Spectral gap of a quantum graph with 14 vertices and 21 wires

The wires are AB, AM, BC, BE, CD, CF, CL, DE, DG, EH, FK, GH, GN, HK, IJ, IL, JK, JL of length 1; AF, EL, HI of length 3. The Hamiltonian is −d²/dx², with ψ continuous and outgoing slopes that add up to zero at each vertex, so λ₁ = 0. Bound the gap λ₂. Does an extra wire raise it or lower it?

Bounds are rounded outwards (lower ones down, upper ones up). Percentages and ratios come from the printed bounds.

Cutting AM or GN disconnects the graph, so rearrangement compares it only with an interval of the same length 27 (Nicaise): λ₂ ≥ π²/729 ≥ 0.0135.

From above, take ψ linear on each wire, with A = 10, B = 4, C = 1, D = −1, E = 0, F = 2, G = −3, H = −3, I = −5, J = −4, K = −2, L = −3, M = 12, N = −3.

wire | ℓ | ∫ψ′² | ∫ψ | ∫ψ²
AB | 1 | 36 | 7 | 52
AF | 3 | 64/3 | 18 | 124
AM | 1 | 4 | 11 | 364/3
BC | 1 | 9 | 5/2 | 7
BE | 1 | 16 | 2 | 16/3
CD | 1 | 4 | 0 | 1/3
CF | 1 | 1 | 3/2 | 7/3
CL | 1 | 16 | −1 | 7/3
DE | 1 | 1 | −1/2 | 1/3
DG | 1 | 4 | −2 | 13/3
EH | 1 | 9 | −3/2 | 3
EL | 3 | 3 | −9/2 | 9
FK | 1 | 16 | 0 | 4/3
GH | 1 | 0 | −3 | 9
GN | 1 | 0 | −3 | 9
HI | 3 | 4/3 | −12 | 49
HK | 1 | 1 | −5/2 | 19/3
IJ | 1 | 1 | −9/2 | 61/3
IL | 1 | 4 | −4 | 49/3
JK | 1 | 4 | −3 | 28/3
JL | 1 | 1 | −7/2 | 37/3
all | 27 | 458/3 | −3 | 1393/3

With its mean removed, λ₂ ≤ (458/3)/(1393/3 − (−3)²/27) = 229/696 ≤ 0.3291.

On all such functions, ∫ψ′² − 0.3∫ψ² has the diagonal (1.833, 2.7, 3.6, 2.7, 2.733, 1.833, 2.7, 2.733, 1.833, 2.7, 2.7, 2.733, 0.9, 0.9) and the off-diagonals −1.05 for ℓ = 1 and −0.4833 for ℓ = 3. Of its pivots 1.83, 2.10, 3.07, 2.34, 1.47, 0.931, 1.86, 0.425, 1.28, 1.84, −14.7, 4.50, 0.100, 0.307, one is negative, so these functions' gap exceeds 0.3. The rest of a general ψ vanishes at the vertices, adds its energy without a cross term, and costs at least π²/9. By Cauchy–Schwarz, 1/λ₂ ≤ 1/0.3 + 9/π², so λ₂ ≥ 0.2355. Dividing the wires into equal elements, the same two arguments give:

length | nodes | lower | upper | width/upper | time
1 | 20 | 0.2875 | 0.2962 | 2.9% | 2 ms
1/2 | 47 | 0.2887 | 0.2909 | 0.76% | 4 ms
1/4 | 101 | 0.28905 | 0.28959 | 0.19% | 10 ms
1/8 | 209 | 0.28912 | 0.28926 | 0.048% | 30 ms

On a wire of length ℓ, a solution of energy k² is fixed by its end values, which allows an exact count. The number of levels below k² is Σ⌊kℓ/π⌋ plus the number of negative Gaussian pivots of the vertex matrix with diagonal Σ cot kℓ and off-diagonals −1/sin kℓ.

Here every kℓ is below π, so only the pivots count.

k | pivots, A to N | count
0.53772 | 3.31, 3.88, 5.73, 4.36, 2.64, 1.45, 3.36, 0.181, −2.24, 6.73, 87.8, 7.48, 0.050, 0.00055 | 1
0.53773 | 3.31, 3.88, 5.72, 4.36, 2.64, 1.45, 3.36, 0.180, −2.26, 6.72, 87.6, 7.48, 0.050, −0.00076 | 2

The count alone gives 0.289142 ≤ λ₂ ≤ 0.289154, and its lower bound is 21 times the first one.

An extra wire adds both a connection and some length. The same count is repeated for four of the 91 pairs of vertices, starting where the trial ψ differs most.

added | ℓ | trial ψ at its vertices | new λ₂ ≥ | new λ₂ ≤ | change of midpoint
IM | 1 | −5, 12 | 0.41560 | 0.41561 | +44%
IM | 3 | −5, 12 | 0.32277 | 0.32278 | +12%
IM | 8 | −5, 12 | 0.12173 | 0.12174 | −58%
BH | 1 | 4, −3 | 0.32833 | 0.32834 | +14%
BH | 3 | 4, −3 | 0.30414 | 0.30415 | +5.2%
BH | 8 | 4, −3 | 0.16193 | 0.16194 | −44%
DJ | 1 | −1, −4 | 0.29083 | 0.29084 | +0.58%
DJ | 3 | −1, −4 | 0.28141 | 0.28142 | −2.7%
DJ | 8 | −1, −4 | 0.15597 | 0.15598 | −46%
HJ | 1 | −3, −4 | 0.28474 | 0.28475 | −1.5%
HJ | 3 | −3, −4 | 0.27135 | 0.27136 | −6.2%
HJ | 8 | −3, −4 | 0.15085 | 0.15086 | −48%

Among these, the largest rise is 44%, for IM of length 1, and the largest fall is 58%, for IM of length 8.